19 + 2 unequal charges on the sphere S⁴ with the Coulomb repulsion 1/r

21 classical particles lie on the unit sphere in ℝ⁵: 19 of kind A with charge q = 1 and 2 of kind B with charge q = 2. A pair at chord distance r has the energy qq′ times 1/r. Enclose the lowest total energy E₀.

Bounds are rounded outwards (lower ones down, upper ones up). Unless stated otherwise, gaps come from the printed bounds.

With t = x·y = 1 − r²/2, two unit charges have f(t) = 1/(2 − 2t)^(1/2). The zonal polynomials of S⁴ are P₁ = t, P₂ = (5t² − 1)/4, P₃ = (7t³ − 3t)/4, P₄ = (21t⁴ − 14t² + 1)/8, … By the addition theorem, Σ_ij z_i z_j P_k(t_ij) ≥ 0 for any weights z.

First take z = q. Then any h = Σ c_k P_k ≤ f with c₁, c₂, … ≥ 0 gives E₀ ≥ [529c₀ − 27h(1)]/2, as Σq = 23 and Σq² = 27. That is the Delsarte–Yudin problem for M = 529/27 ≈ 19.593 equal particles. If their low multipoles vanished, a particle's partners would have Σ t^j = M⟨t^j⟩ − 1, with the uniform average ⟨t^j⟩, that is −1, 2.9185, −1, 0.6794, … The best h of degree m touches f at the nodes t of their Gauss or Radau rule, with weights w, and proves 13.5 Σ w f. The table uses the unrounded t and w.
m | t (w) | f(t) | lower bound
1 | −0.054 (18.59) | 0.6888 | 172.89
2 | −1 (2.73), 0.109 (15.86) | 0.5000, 0.7491 | 178.85
3 | −0.551 (7.15), 0.256 (11.45) | 0.5678, 0.8200 | 181.492

A single h touches f at the same t for all pairs, whatever their charges. Instead give pairs of the kinds a and b their own h_ab = c_ab + Σ G_k[a, b] P_k ≤ f. If the matrices G_k are positive semidefinite, each multipole term T_k = ½ Σ_ij q_i q_j G_k[a_i, a_j] P_k(t_ij) is nonnegative, and E is a constant plus Σ_pairs qq′(f − h_ab) + Σ T_k. A certificate of degree 4, checked in interval arithmetic, is
h_AA = 0.77206 + 0.4572 P₁ + 0.2857 P₂ + 0.1372 P₃ + 0.0365 P₄
h_AB = 0.76167 + 0.4214 P₁ + 0.2245 P₂ + 0.0786 P₃ + 0.0025 P₄
h_BB = 0.7512 + 0.3885 P₁ + 0.1765 P₂ + 0.0451 P₃ + 0.0002 P₄
The G_k pass an exact positivity test, with determinants 4.4×10⁻⁵, 2.6×10⁻⁵, 9.8×10⁻⁶, 1.1×10⁻⁶. The constant is qq′c_ab for each pair, less ½q² Σ_k G_k[a, a] for each particle:
E₀ ≥ 171 × 0.77206 + 76 × 0.76167 + 4 × 0.7512 − 9.5 × 0.9166 − 4 × 0.6103 = 181.76508.

Semidefinite programs give the best certificates. The middle columns are the dual optimum's nearest shell with at least 0.05 partners, as t (partners), and are uncertified.
degree | A around A | A around B | B around B | lower bound | seconds
1 | −0.038 (18) | −0.085 (19) | −0.135 (1) | 172.93 | 0.08
2 | 0.135 (15.29) | 0.055 (16.29) | −0.033 (1) | 178.92 | 0.1
4 | 0.309 (10.32) | 0.176 (12.4) | 0.011 (1) | 181.769 | 0.1
5 | 0.309 (10.32) | 0.176 (12.4) | 0.011 (1) | 181.769 | 0.1
9 | 0.311 (10.27) | 0.175 (12.43) | 0.009 (1) | 181.773 | 0.2
16 | 0.311 (10.27) | 0.175 (12.43) | 0.008 (1) | 181.773 | 0.5

The best of 800 numerical descents has its nearest pairs in these ranges (up to four in a row).
pairs | t (partners) | energy of all such pairs
A around A | 0.4 to 0.21 (10.21), −0.06 (0.32), −0.14 (0.32), −0.24 to −0.27 (0.95) | 125.603
A around B | 0.26 to 0.15 (11), −0.45 (3), −0.56 (3), −0.63 (1) | 53.309
B around B | 0.09 (1) | 2.973
So 181.773 ≤ E₀ ≤ 181.885. Relative to the correlation energy (the 18.92 saved over random positions), the gap is 2.1% with a single h of degree 3, and with matrices 47% at degree 1, 16% at 2, 0.61% at 4, 0.61% at 5, 0.59% at 9 and 0.59% at 16.

From unrounded values, the last gap comes from f − h on AA pairs (37%), f − h on AB pairs (19%), T₃ (17%), T₄ (15%) and other terms, each no larger (12% in all). In the degree-16 certificate, the top eigenvectors of G₁, G₂, …, times the charges, weight a B 1.85, 1.57, 1.16, 0.12 times as much as an A, against the charge ratio 2.